Weighted Anderson clusters for the spin-½ Heisenberg tetramerized chain

Each cell n ∈ ℤ has spins aₙ, bₙ, cₙ and dₙ of length ½ (ħ = 1), and

H = Σₙ [aₙ·bₙ + bₙ·cₙ + cₙ·dₙ − 1.5 dₙ·aₙ₊₁].

Bound the ground-state energy per cell, e, by sharing each coupling among its copies in a finite cluster, equally and then optimally.

Gaps and percentage ranges come from the printed, rounded bounds, and the ranges are rounded outwards (lower ends down, upper ends up).

If the translates of K add up to H, then e is at least K's lowest level. All bounds are verified and rounded outwards. On the consecutive sites a₁, b₁, c₁, d₁, a₂ (written a₁…a₂), equal shares give

K = a₁·b₁ + b₁·c₁ + c₁·d₁ − (3/2) d₁·a₂.

The sectors of K begin at −1.848 for total spin ½ (5 multiplets), −1.306 for 3/2 (4) and 0.375 for 5/2 (1). So e ≥ −1.848.

On a₁…b₂, equal shares give

K = (1/2) (a₁·b₁ + a₂·b₂) + b₁·c₁ + c₁·d₁ − (3/2) d₁·a₂.

The sectors of K begin at −1.857 for total spin 0 (5 multiplets), −1.576 for 1 (9), −1.142 for 2 (5) and 0.375 for 3 (1). So e ≥ −1.857.

The lowest multiplet has ⟨a₁·b₁⟩ = −0.59 and ⟨a₂·b₂⟩ = −0.66. To first order, moving part of a positive coupling to a copy with a higher mean raises the level. Optimizing and rounding gives

K = 0.8 a₁·b₁ + 0.2 a₂·b₂ + b₁·c₁ + c₁·d₁ − 1.5 d₁·a₂.

The sectors of K begin at −1.846 for total spin 0, −1.681 for 1, −1.224 for 2 and 0.375 for 3. So e ≥ −1.846.

Matrix-product states of bond dimension χ give e ≤ −1.670 (χ = 2), −1.7757 (χ = 4) and −1.7778 (χ = 8 to 48). For 14 of the 36 clusters tried, picked by their results, the table has the lower bound with equal shares, that level's total spin, and the bound with optimized shares. A gap is the distance to −1.7778 as a fraction of |e| ≈ 1.7778.

cluster | spins | states | equal shares | total spin | gap | optimized | gap | time
a₁…a₂ | 5 | 32 | −1.848 | ½ | 3.9% | −1.848 | 3.9% | 0.01 s
b₁…c₂ | 6 | 64 | −1.799 | 1 | 1.2% | −1.799 | 1.2% | 0.01 s
a₁…c₂ | 7 | 128 | −1.860 | ½ | 4.6% | −1.793 | 0.85% | 0.04 s
a₁…d₂ | 8 | 256 | −1.845 | 0 | 3.8% | −1.793 | 0.85% | 0.07 s
a₁…a₃ | 9 | 512 | −1.815 | ½ | 2.1% | −1.7847 | 0.39% | 0.08 s
a₁…b₃ | 10 | 1024 | −1.827 | 0 | 2.8% | −1.7847 | 0.39% | 0.1 s
b₁…c₃ | 10 | 1024 | −1.807 | 0 | 1.6% | −1.7855 | 0.43% | 0.1 s
c₁…d₃ | 10 | 1024 | −1.827 | 0 | 2.8% | −1.7847 | 0.39% | 0.1 s
d₁…a₄ | 10 | 1024 | −1.790 | 1 | 0.69% | −1.7811 | 0.19% | 0.07 s
c₁…a₄ | 11 | 2048 | −1.820 | ½ | 2.4% | −1.7808 | 0.17% | 0.3 s
d₁…b₄ | 11 | 2048 | −1.820 | ½ | 2.4% | −1.7808 | 0.17% | 0.2 s
b₁…a₄ | 12 | 4096 | −1.817 | 1 | 2.2% | −1.7796 | 0.10% | 0.2 s
a₁…a₄ | 13 | 8192 | −1.803 | ½ | 1.4% | −1.7794 | 0.090% | 0.4 s
d₁…a₅ | 14 | 16384 | −1.7877 | 0 | 0.56% | −1.7792 | 0.079% | 1 s

So −1.7792 ≤ e ≤ −1.7778. The lower bound comes from the row d₁…a₅, whose shares are listed below. Optimized, a₁…a₃ already beats the −1.7877 of 14 spins with equal shares. The cluster b₁…c₃, which cuts a₁·b₁ on the left and c₃·d₃ on the right, leaves an optimized gap of 0.0077, which is 2.3 times the 0.0033 of d₁…a₄, which cuts c₁·d₁ on the left and a₄·b₄ on the right. On d₁…b₄ optimizing gains 0.0392. With the rest kept equal, reweighting aₙ·bₙ, bₙ·cₙ and cₙ·dₙ alone recovers 87% of the unrounded gain; dₙ·aₙ₊₁ alone, 24% (separate gains need not add up).

On d₁…a₅, the rounded shares below, listed from left to right, prove e ≥ −1.7792. At the optimum, some state of the lowest level gives all copies of a term one mean. The means are uncertified.

term | copies' means at equal shares | new shares | common mean at the optimum | trial state
aₙ·bₙ | −0.59, −0.63, −0.62 | 0.12, 0.52, 0.36 | −0.612 | −0.614
bₙ·cₙ | −0.30, −0.28, −0.30 | 0.24, 0.52, 0.24 | −0.292 | −0.288
cₙ·dₙ | −0.62, −0.63, −0.59 | 0.36, 0.52, 0.12 | −0.612 | −0.614
dₙ·aₙ₊₁ | 0.20, 0.15, 0.15, 0.20 | −0.09, −0.66, −0.66, −0.09 | 0.176 | 0.174

The classical energy is −1.125, so fluctuations deepen it by 58.0 to 58.2%. Linear spin-wave theory gives −1.6355, above [−1.7792, −1.7778].

With coupling J on dₙ·aₙ₊₁, the cluster a₁…b₂ has these rounded best shares. The upper bounds use χ ≤ 16.

J | equal-share bound | shares of aₙ·bₙ | e ≥ | e ≤
−0.375 | −1.681 | 1, 0 | −1.642 | −1.629
−0.75 | −1.726 | 1, 0 | −1.699 | −1.665
−2.25 | −2.013 | 0.75, 0.25 | −2.009 | −1.920
−3 | −2.181 | 0.6, 0.4 | −2.179 | −2.078